Raising a lower bound one Pauli string at a time: 8 electrons in 8 orbitals of the molecule B=C(O)C1=CS1

The molecule C₃H₃BOS (SMILES B=C(O)C1=CS1, with its heavy atoms numbered from the left). It lies in the xy plane. Bond lengths in Å: B–C2 1.41; C4–C5 1.30. We keep 8 electrons in 8 localized RHF/6-31G orbitals, and freeze the other 42. Filled in the mean field: 1 = σ(C4–C5), 2 = pz(O), 3 = πz(C4–C5), 4 = πz(B–C2). Empty: 5 = p(B), 6 = πz*(B–C2), 7 = πz*(C4–C5), 8 = σ*(C4–C5).

We keep only the states in which each of the orbital pairs (1, 8), (3, 7) and (4, 6) holds one up and one down electron. Orbital 2 stays full. Orbital 5 stays empty. Each electron is then a qubit, which is 0 in the first orbital of its pair and 1 in the second. Qubits 1, 2 and 3 are the pairs' up electrons, and 4, 5 and 6 their down electrons. Leaving out states can only raise the energy, so a lower bound for these qubits is not one for the whole active space. In Pauli strings, with rounded coefficients in millihartree and without its constant or any very small terms, H is defined as the average of this sum and its image under the exchange of qubits 1 ↔ 4, 2 ↔ 5 and 3 ↔ 6:
24 X1 − 1327 Z1 + 10 X2 − 369 Z2 + 4 X3 − 332 Z3 + 141 X1X2 − 18 X1Z2 − 21 Y1Y2 + 3 Z1X2 − 16 Z1Z2 − 19 X1X3 + 7 X1Z3 + 5 Z1X3 + 148 X1X4 + 7 X1Z4 + 15 Z1Z4 + 214 X1X5 − 28 X1Z5 + 8 Z1X5 + 10 Z1Z5 − 17 X1X6 + 9 X1Z6 + 5 Z1X6 − 41 X2X3 + 6 Y2Y3 + 3 Z2X3 + 4 Z2Z3 + 134 X2X5 − 34 X2Z5 + 8 Z2Z5 − 26 X2X6 + 12 X2Z6 + 18 Z2X6 − 3 Z2Z6 + 113 X3X6 − 35 X3Z6 + 8 Z3Z6

E₀ is the lowest eigenvalue of this H. Its energy is linear in the moments, the expectation values of Pauli strings. As H is real, we can take the state to be real, so that strings with an odd number of Y's have moment zero. We also average the state over the exchange, so that a string and its image have the same moment. Minimizing ⟨H⟩ over all values of the moments that meet a chosen set of necessary conditions is a semidefinite program, and gives a lower bound (the moment or sum-of-squares hierarchy, or bootstrap).

The conditions that we impose are:
- Box bounds: every moment is within ±1.
- The square O†O has ⟨O†O⟩ ≥ 0 for every real combination O of the operators in a chosen basis, so that their moment matrix ⟨A†B⟩ is positive semidefinite. The basis can hold 1 and any string on one or two qubits, times i if it has an odd number of Y's. Products follow from X² = Y² = Z² = 1, XY = iZ, YZ = iX and ZX = iY. A moment enters the program when it first appears in H or in a condition, so a larger basis can bring new unknowns. So we test a candidate on the known part of its matrix, leaving out the operators whose products with it are new moments.

This H is small enough to diagonalize, so we do that first. To make a trial state, we take the main kets of the exact lowest state, and optimize and round their amplitudes. This trial state, which we don't normalize, gives an upper bound. Its kets give the qubits in order, with Z = 1 on 0 and Z = −1 on 1.
ψ = 500|000000⟩ − 83|001001⟩ − 79|010010⟩ − 26|010100⟩ − 26|100010⟩ − 25|100100⟩ − 14|110000⟩ − 14|000110⟩ + 13|011000⟩ + 13|000011⟩ + 13|011011⟩ + 7|010000⟩ + 7|001000⟩ + 7|000010⟩ + 7|110110⟩ + 7|000001⟩ + 4|101101⟩ + 4|011101⟩ + 4|101011⟩ + 2|101000⟩ − 2|011010⟩ − 2|011001⟩ + 2|111001⟩ + 2|000101⟩ − 2|010011⟩ − 2|001011⟩ + 2|001111⟩ + |110010⟩ − |111010⟩ + |010110⟩ − |010111⟩ − |111111⟩
Its energy is U ≈ −2066.066, and its correlation energy, counted from its first ket, is 64. By the gap we mean U minus the lower bound, and by a gain or loss a rise or fall of the lower bound. We also use E₀ to judge our progress and decide when to stop.

We start with these operators in the basis:
Basis: 1, X1, iY1, Z1, X2, iY2, Z2, X3, iY3, Z3, X4, iY4, Z4, X5, iY5, Z5, X6, iY6, Z6
The bound is then −2072.98.

At each step we look for single operators or small groups that would rule out the current minimizer, and shortlist them, mainly by cheap estimates that use ψ. We try each candidate by solving again, and keep the one that raises the bound most per operator. Those that we show or work through are picked afterwards: the winner, and a sample that favours large gains and violations. Choices are made before rounding, and ties or very near ties are broken arbitrarily. Gains, losses and computed bounds follow from the rounded gaps, so a very small gain or loss shows as zero. Moments, matrix entries, weights and other diagnostics are each rounded from unrounded values, so they can disagree in the last digits, or show as zero when small. Numbers are computed in floating point unless they are called proved. Proved bounds are rounded outwards, and the windows between them come from the printed numbers, as do percentages. By the minimizer we mean the optimal moments, taken near their analytic centre if they aren't unique.

The dual solution is a certificate: it writes ⟨H⟩ as the bound plus nonnegative terms, such as weighted squares. A term's slack is its value in ψ, so the slacks add up to the gap and show where the bound, or ψ, falls short. In a tight certificate, an operator's square can therefore have a large weight only if the operator nearly annihilates ψ. A certificate's split into squares isn't unique, so squares that we quote in different places can come from different splits. If a square averages to −v at the minimizer, forcing it up to zero should raise the bound by about kv²/2, where k is its stiffness. A new operator often gains more than that, since it allows other squares too. One extra solve gives the stiffness of every square: 1/k = gᵀ(∇²Φ)⁻¹g, where g is the gradient of that average with respect to the independent moments, and Φ = −μ Σ log det is the interior-point solver's barrier, summed over the blocks and scalar inequalities, at the central path's point with μ = gap/200.

Step 1. The gap is 6.91. We try 30 candidates, and show 9.
Terms with most slack, taking at most one from each block: the square of X2 + X5 − 0.72 Z2 + 1.67 + … with weight 11 has 2.4.
(a) The minimizer has ⟨Z2Z6⟩ = 1.000 (0.89 in ψ) and ⟨Y3Y6⟩ = 0.36. For O = Z6 − 0.9 Z2 + 0.3 iY3X6,
⟨O†O⟩ = 1.9 − 1.8⟨Z2Z6⟩ − 0.6⟨Y3Y6⟩ = 1.900 − 1.800 − 0.216 = −0.116, against 0.10 in ψ.
Adding iY3X6 would bring in 4 new moments, and give the enlarged matrix the lowest eigenvalue −0.16, whose eigenvector's square has stiffness 410, which suggests a gain of 5.2. It gains 2.35.
(b) The minimizer has ⟨Z2Z5⟩ = 0.73 (0.98 in ψ), ⟨Z2⟩ = 0.930, ⟨X2X5⟩ = −0.34 and ⟨Y2Y5⟩ = 0.35. For O = iY2 + 0.6 X2 − 0.6 iY2Z5 + 0.4 X5,
⟨O†O⟩ = 1.88 − 2.4⟨Z2⟩ + 0.72⟨Z2Z5⟩ + 0.48⟨X2X5⟩ − 0.48⟨Y2Y5⟩ = 1.880 − 2.232 + 0.526 − 0.163 − 0.168 = −0.157, against 0.031 in ψ.
Adding iY2Z5 would bring in 4 new moments, and give eigenvalue −0.089 and stiffness 1500, so we expect 5.9. It gains 3.43.
Gains from other candidates: Z2Z3 → 0.71; iX2Y5 → 3.12; X2Z5 → 3.11; iY2X5 → 3.12; Y2Y5 → 2.97; iX3Y6 → 2.35; iY3Z6 → 2.26.
We keep iY2Z5. The new certificate has iY2Z5 in the square of X5 + 0.83 iY5 + 0.38 X2 − 0.29 iY2Z5 + 0.12 Z2 + …, with weight 135, and its cross terms with iY2Z5 supply −9.0 of the coefficient −34 of ⟨X2Z5⟩ in ⟨H⟩.

Step 2. The gap is 3.48. We try 29 candidates, and show 9.
The off-diagonal moments that lower the minimizer's energy most, relative to ψ, are ⟨X3X6⟩ = −0.351 (−0.322 in ψ; coefficient 113 in ⟨H⟩, counting every term with this moment), ⟨X1X5⟩ = −0.097 (−0.090 in ψ; coefficient 214 in ⟨H⟩) and ⟨X1X4⟩ = −0.103 (−0.095 in ψ; coefficient 148 in ⟨H⟩).
The minimizer has ⟨Z3Z6⟩ = 0.75 (1.00 in ψ), ⟨Z3⟩ = 0.934, ⟨X3X6⟩ = −0.35 and ⟨Y3Y6⟩ = 0.35. For O = iY6 + 0.6 X6 − 0.6 iZ3Y6 + 0.4 X3,
⟨O†O⟩ = 1.88 − 2.4⟨Z3⟩ + 0.72⟨Z3Z6⟩ + 0.48⟨X3X6⟩ − 0.48⟨Y3Y6⟩ = 1.880 − 2.242 + 0.540 − 0.168 − 0.168 = −0.158, against 0.021 in ψ.
Adding iZ3Y6 would bring in 5 new moments, and give eigenvalue −0.086 and stiffness 990, so we expect 3.7, except that a gain can't exceed the gap. It gains 1.77.
Other candidates:
add | lowest eigenvector of the enlarged matrix | eigenvalue −v | eigenvector's square in ψ | k | kv²/2 | gain
Z1X4, iZ1Y4 | 0.5 iY4 − 0.5 iZ1Y4 + 0.5 X4 − 0.5 Z1X4 + … | −0.037 | 0.0002 | 3100 | 2.1 | 0.62
iZ1Y5 | 0.8 iY5 + 0.5 X5 − 0.3 iZ1Y5 − 0.2 Z2 + … | −0.0051 | 0.0018 | 7000 | 0.09 | 0.22
iX2Y5 | 0.5 Z1 + 0.5 Z4 − 0.4 Z2 − 0.2 iX2Y5 + … | −0.013 | 0.049 | 390 | 0.03 | 0.14
iX3Y6 | 0.6 Z3 + 0.6 Z6 + 0.3 iX3Y6 − 0.3 + … | −0.14 | 0.013 | 230 | 2.3 | 1.90
X3Z6 | 0.7 X3 + 0.4 iY3 − 0.4 X3Z6 − 0.3 iY6 + … | −0.086 | 0.0060 | 990 | 3.7 | 1.75
iY3X6 | 0.6 Z3 + 0.6 Z6 + 0.3 iY3X6 − 0.3 + … | −0.14 | 0.013 | 230 | 2.3 | 1.90
Y3Y6 | 0.4 Z3 + 0.4 Z6 + 0.3 Y3Y6 − 0.8 + … | −0.073 | 0.0047 | 1700 | 4.5 | 1.72
iY3Z6 | 0.7 iY3 + 0.4 X3 − 0.4 iY3Z6 + 0.3 X6 + … | −0.086 | 0.0060 | 990 | 3.7 | 1.77
We keep iX3Y6. The new certificate has iX3Y6 in the square of iY3 + 0.86 X3 − 0.25 X6 − 0.21 iX3Y6 + 0.65 + …, with weight 52, and its cross terms with iX3Y6 supply −5.5 of the coefficient −35 of ⟨X3Z6⟩ in ⟨H⟩.

Step 3. The gap is 1.584. We try 30 candidates, and show 12.
The minimizer has ⟨Z1Z4⟩ = 0.948 (0.99 in ψ), ⟨Z1⟩ = 0.9865 and ⟨Y1Y4⟩ = 0.115. For O = iY1 + 0.5 X1 − 0.5 iY1Z4 − 0.1 iY4,
⟨O†O⟩ = 1.51 − 2⟨Z1⟩ − 0.2⟨Y1Y4⟩ + 0.5⟨Z1Z4⟩ = 1.5100 − 1.9730 − 0.0230 + 0.4740 = −0.0120, against 0.0059 in ψ.
Adding iY1Z4 would bring in 6 new moments, and give eigenvalue −0.011 and stiffness 30000, so we expect 1.8, except that a gain can't exceed the gap. It gains 0.625.
Gains from other candidates: X1X4 → 0.251; X1Z4 → 0.547; X1Z4 and iY1Z4 → 0.625; Z1X4 → 0.541; iZ1Y4 → 0.625; Z1Z4 → 0.316; iX1Y5 → 0.549; iY1X5 → 0.510; iX2Y4 → 0.508; iY2X4 → 0.547; iZ2Y4 and iY4Z5 → 0.579.
We keep iY1Z4.

Step 4. The gap is 0.959. We try 30 candidates, and show 10.
Terms with most slack: the square of X4 + 0.91 iY4 + 0.68 X5 + 0.53 iY5 + … with weight 36 has 0.35.
Off the diagonal, the energy is lowered most by ⟨X1X5⟩ = −0.094 (−0.090 in ψ; coefficient 214 in ⟨H⟩), ⟨X2X5⟩ = −0.304 (−0.300 in ψ; coefficient 134 in ⟨H⟩), ⟨X2X3⟩ = 0.059 (0.050 in ψ; coefficient −41 in ⟨H⟩) and ⟨X1X4⟩ = −0.0973 (−0.0950 in ψ; coefficient 148 in ⟨H⟩).
The minimizer has ⟨Z1Z2⟩ = 0.976 (0.93 in ψ), ⟨Z1⟩ = 0.9875, ⟨Z2⟩ = 0.941 and ⟨Y1Y5⟩ = 0.116. For O = Z1 − 0.4 Z2 + 0.1 iX1Y5 − 0.6,
⟨O†O⟩ = 1.53 − 0.8⟨Z1Z2⟩ − 0.2⟨Y1Y5⟩ − 1.2⟨Z1⟩ + 0.48⟨Z2⟩ = 1.5300 − 0.7808 − 0.0232 − 1.1850 + 0.4517 = −0.0073, against 0.027 in ψ.
Adding iX1Y5 would bring in 5 new moments, and give eigenvalue −0.012 and stiffness 16000, so we expect 1.2, except that a gain can't exceed the gap. It gains 0.255.
Other candidates:
add | eigenvector | −v | in ψ | k | kv²/2 | gain
iY1Z2 | 0.6 X1 + 0.4 iY1 + 0.4 iY1Z2 − 0.4 iY2Z5 + … | −0.017 | 0.010 | 3600 | 0.52 | 0.262
iZ1Y2 | 0.7 iZ1Y2 + 0.6 X2 − 0.3 iY2Z5 + 0.2 X5 + … | −0.036 | 0.0062 | 1300 | 0.84 | 0.225
Y1Y5 | 0.6 Z1 − 0.5 Z2 + 0.4 Z5 + 0.1 Y1Y5 + … | −0.011 | 0.010 | 16000 | 1.0 | 0.235
iX2Y4 | 0.5 Z4 − 0.5 Z5 + 0.5 Z2 + 0.1 iX2Y4 + … | −0.011 | 0.010 | 15000 | 0.91 | 0.235
iY2X4 | 0.6 Z4 − 0.5 Z5 + 0.4 Z2 + 0.1 iY2X4 + … | −0.012 | 0.0094 | 15000 | 1.1 | 0.260
iY2Z4 | 0.7 iY2Z4 − 0.6 iY2Z5 + 0.3 X2 + 0.2 X5 + … | −0.036 | 0.0061 | 1200 | 0.78 | 0.311
iX2Y5 | 0.5 Z2 − 0.5 Z1 − 0.5 Z4 + 0.3 iX2Y5 + … | −0.047 | 0.011 | 610 | 0.67 | 0.213
iY2X5 | 0.5 Z5 − 0.5 Z4 − 0.5 Z1 + 0.3 iY2X5 + … | −0.047 | 0.011 | 610 | 0.67 | 0.214
iZ4Y5 | 0.7 X5 + 0.6 iZ4Y5 − 0.2 iY2Z5 − 0.1 iY1Z4 + … | −0.033 | 0.0072 | 2200 | 1.2 | 0.232
We keep iY2Z4. To see why iY2Z4 and iY2Z5 go together, note that iY2Z4|000000⟩ = iY2Z5|000000⟩. So this ket of ψ is annihilated by iY2Z4 − iY2Z5. Its square averages to 0.13 in ψ, against 1.0 for iY2Z4 alone. The new certificate has iY2Z4 in the square of iY2Z5 − 0.98 iY2Z4 + 0.7 iY2 − 0.33 Z2 + …, with weight 8.1, and its cross terms with iY2Z4 supply 5.3 of the coefficient 8 of ⟨Z1X5⟩ in ⟨H⟩.

Step 5. The gap is 0.648. We try 29 candidates, and show 8.
Terms with most slack: the square of X5 + 0.84 iY5 + 0.66 X4 + 0.59 X2 + … with weight 80 has 0.34.
Off the diagonal, the energy is lowered most by ⟨X1X4⟩ = −0.0979 (−0.0950 in ψ; coefficient 148 in ⟨H⟩), ⟨X2X5⟩ = −0.3033 (−0.3003 in ψ; coefficient 134 in ⟨H⟩), ⟨X2X3⟩ = 0.058 (0.050 in ψ; coefficient −41 in ⟨H⟩) and ⟨X2Z5⟩ = 0.040 (0.033 in ψ; coefficient −34 in ⟨H⟩).
add | eigenvector | −v | in ψ | k | kv²/2 | gain
iY1Z2 | 0.6 iY2Z5 + 0.5 X2 − 0.4 X1 − 0.2 iY1Z2 + … | −0.0035 | 0.0061 | 35000 | 0.21 | 0.155
Z2Z3 | 0.5 Z2 + 0.5 Z3 − 0.5 Z2Z3 − 0.5 + … | −0.0088 | 0.0055 | 930 | 0.036 | 0.028
iY2X4, iX4Y5, iY4X5 | 0.5 iX4Y5 + 0.5 Z4 − 0.5 iY4X5 − 0.4 Z5 + … | −0.0085 | 0.0020 | 13000 | 0.47 | 0.192
iZ2Y4 | 0.7 X2 + 0.4 iY2Z4 − 0.3 iY1Z4 − 0.1 iZ2Y4 + … | −0.0016 | 0.0013 | 76000 | 0.10 | 0.139
X2Z5 | 0.6 X2Z5 + 0.5 iY2Z5 + 0.3 X2 + 0.3 iY2 + … | −0.0059 | 0.0011 | 40000 | 0.70 | 0.251
Z3Z5 | 0.5 Z5 + 0.5 Z3 − 0.5 Z3Z5 − 0.5 + … | −0.0029 | 0.0030 | 720 | 0.003 | 0.004
Y5Y6 | 0.6 Z6 + 0.3 Z5 − 0.05 Y5Y6 − 0.6 + … | −0.0020 | 0.0023 | 25000 | 0.050 | 0.051
Z5Z6 | 0.5 Z5 + 0.5 Z6 − 0.5 Z5Z6 − 0.5 + … | −0.0088 | 0.0055 | 940 | 0.036 | 0.031
We keep X2Z5. Note that X2Z5|000000⟩ = −iY2Z5|000000⟩. So this ket of ψ is annihilated by X2Z5 + iY2Z5. Its square averages to 0.11 in ψ, against 1.0 for X2Z5 alone. The new certificate has X2Z5 in the square of X2Z5 + 0.92 iY5 + 0.76 iY2Z5 + 0.63 X5 + …, with weight 61, and its cross terms with X2Z5 supply 112 of the coefficient 134 of ⟨X2X5⟩ in ⟨H⟩.

Step 6. The gap is 0.397. We try 30 candidates, and show 7.
Terms with most slack: the square of X4 + 0.95 iY4 − 0.28 X6 − 0.23 iY6 + … with weight 312 has 0.13.
add | eigenvector | −v | in ψ | k | kv²/2 | gain
iY1Z5 | 0.6 iY2Z4 − 0.5 iY1Z4 − 0.4 iY2Z5 + 0.2 iY1Z5 + … | −0.0037 | 0.0021 | 8500 | 0.058 | 0.048
X2Z3, X2Z6, Z2X6 | 0.6 iY2 + 0.5 X2Z6 − 0.5 X2Z3 + 0.3 X2Z5 + … | −0.0071 | 0.0017 | 3200 | 0.081 | 0.073
Z2X3 | 0.7 X3 + 0.6 iY3 + 0.3 iY2 − 0.1 Z2X3 + … | −0.0013 | 0.0013 | 45000 | 0.038 | 0.045
Z2Z3 | 0.5 Z3 + 0.5 Z2 − 0.5 Z2Z3 − 0.5 + … | −0.010 | 0.0055 | 980 | 0.049 | 0.033
X4Z5 | 0.6 iY4 + 0.6 X4 + 0.3 X2 + 0.07 X4Z5 + … | −0.00031 | 0.00024 | 1400000 | 0.067 | 0.057
iY5Z6 | 0.7 iY5 + 0.6 X5 − 0.3 X6 − 0.1 iY5Z6 + … | −0.0013 | 0.0010 | 51000 | 0.043 | 0.094
Z5Z6 | 0.5 Z6 − 0.5 Z5Z6 + 0.5 Z5 − 0.5 + … | −0.010 | 0.0055 | 960 | 0.048 | 0.035
We keep iY5Z6.

Step 7. The gap is 0.303. We try 29 candidates, and show 7.
add | eigenvector | −v | in ψ | k | kv²/2 | gain
X1Z2 | 0.7 iY1 + 0.6 X1 − 0.2 iY2 + 0.1 X1Z2 + … | −0.00042 | 0.00041 | 520000 | 0.046 | 0.049
X1Z4 | 0.6 iY1Z4 + 0.6 X1Z4 − 0.3 iY5 + 0.3 iY2Z4 + … | −0.0061 | 0.0070 | 76 | 0.001 | 0.005
iY1Z5 | 0.6 iY2Z4 − 0.4 iY1Z4 − 0.4 iY2Z5 + 0.2 iY1Z5 + … | −0.0034 | 0.0023 | 8500 | 0.049 | 0.043
iZ2Y3 | 0.5 iY3 + 0.5 X3 − 0.03 iZ2Y3 + 0.5 + … | −0.000071 | 0.00054 | 430000 | 0.001 | 0.002
X4Z5 | 0.6 iY4 + 0.6 X4 + 0.3 X2 + 0.07 X4Z5 + … | −0.00035 | 0.00028 | 1100000 | 0.067 | 0.060
Z4X5 | 0.8 iY5 + 0.5 X5 + 0.2 Z4X5 − 0.2 iY1 + … | −0.0011 | 0.0010 | 55000 | 0.033 | 0.056
X5Z6 | 0.5 iY5Z6 + 0.5 X5Z6 − 0.3 iY1 + 0.3 iY2Z4 + … | −0.016 | 0.0083 | 28 | 0.004 | 0.013
We keep X4Z5.

Step 8. The gap is 0.243. We try 29 candidates, and show 6.
add | eigenvector | −v | in ψ | k | kv²/2 | gain
Z1X5 | 0.6 iY5 + 0.4 X1 + 0.4 X2Z5 + 0.2 Z1X5 + … | −0.00037 | 0.00023 | 150000 | 0.010 | 0.023
Y2Y3 | 0.6 Z3 + 0.2 iX3Y6 − 0.04 Y2Y3 − 0.6 + … | −0.0014 | 0.0016 | 9400 | 0.009 | 0.011
iY2X5 | 0.6 X5 + 0.4 iY5 − 0.4 iY2Z5 − 0.09 iY2X5 + … | −0.00040 | 0.00078 | 88000 | 0.007 | 0.042
Z2Z5 | 0.5 Z2Z5 + 0.5 X1 + 0.4 X4 + 0.4 iY4 + … | −0.016 | 0.0057 | 59 | 0.008 | 0.051
iY4Z5 | 0.6 X4Z5 + 0.5 iY4Z5 + 0.4 X1 + 0.2 iY1 + … | −0.014 | 0.0042 | 85 | 0.008 | 0.022
Z4X5 | 0.5 Z4X5 − 0.4 iY1Z4 + 0.4 iY1 + 0.4 iY5 + … | −0.0018 | 0.0049 | 1100 | 0.002 | 0.009
We keep Z2Z5.

With 8 operators added, the bound is −2066.258 and the gap is 0.192. We stop here, because little is left to gain in this way.

Putting every allowed operator into the basis would leave a gap of 0.096.

A cheaper search takes the candidate with the highest score per operator at each step, without trying the others. Let −v be the lowest eigenvalue that the candidate's block would have at the minimizer, and s the average in ψ of that eigenvector's square. From the same start, each score picks up to 8 operators, and stops sooner if it finds no candidate that fits. These are its picks, and the gap after each:
By the violation v: iX3Y6 → 4.56; iX2Y5 → 1.931; Z1Z4 → 1.389; Z1Z5 → 1.264; iY1X5 → 0.993; Y1Y4 → 0.770; Z5Z6 → 0.756; X2X5 → 0.745.
By the relative violation v/(v + s): Z1Z3 → 6.42; X3Z6 → 4.59; iZ2Y5 → 1.667; Z3Z5 → 1.509; Z2X5 → 1.419; iY1Z4 → 0.794; iY2Z4 → 0.663; iZ1Y2 → 0.308.
By their product v²/(v + s): iX3Y6 → 4.56; iX2Y5 → 1.931; Z1Z4 → 1.389; iX1Y4 → 1.136; Z2Z5 → 1.005; iY2X4 → 0.775; Z5Z6 → 0.742; X3X6 → 0.740.
By the estimate kv²/2, capped at gap × v/(v + s): iZ1Y5 → 4.91; Y3Y6 → 2.632; iZ2Y5 → 1.308; iZ1Y4 → 0.783; Z2X5 → 0.537; Z2X3 → 0.371; iZ4Y5 → 0.332; X2Z3 → 0.311.
The search above left 0.192 after 8 operators.

The sum-of-squares certificate for the conditions that we chose, rounded to rational numbers and verified in exact arithmetic, proves E₀ ≥ −2066.258. These are some of its main squares:
weight | operator | slack
639 | X4 + 0.99 iY4 + 0.13 X2 + 0.12 X1 + … | 0.070
177 | X5 + 0.91 iY5 + 0.28 iY2 + 0.25 X2 + … | 0.030
149 | X6 + 0.94 iY6 + 0.36 X3 + 0.14 + … | 0.050
27 | iY1 + 0.76 X1 − 0.3 iY2 − 0.21 iY1Z4 + … | 0.009
9.5 | iY2 + 0.83 X2 − 0.32 iY5 + 0.25 iY3 + … | 0.011
8.0 | iY3 + 0.94 X3 − 0.59 Z3 + 0.91 + … | 0.016
Note that X4|000000⟩ = −iY4|000000⟩. So this ket of ψ is annihilated by X4 + iY4. Its square averages to 0.024 in ψ, against 1.0 for X4 alone.
Note that X5|000000⟩ = −iY5|000000⟩. So this ket of ψ is annihilated by X5 + iY5. Its square averages to 0.11 in ψ, against 1.0 for X5 alone.
Note that X6|000000⟩ = −iY6|000000⟩. So this ket of ψ is annihilated by X6 + iY6. Its square averages to 0.11 in ψ, against 1.0 for X6 alone.

With the trial state, we have proved −2066.258 ≤ E₀ ≤ −2066.065, a window of 0.193, or 0.30% of ψ's correlation energy. Our earlier diagonalization gave E₀ ≈ −2066.162, so the lower bound is off by 0.096 and the upper by 0.097.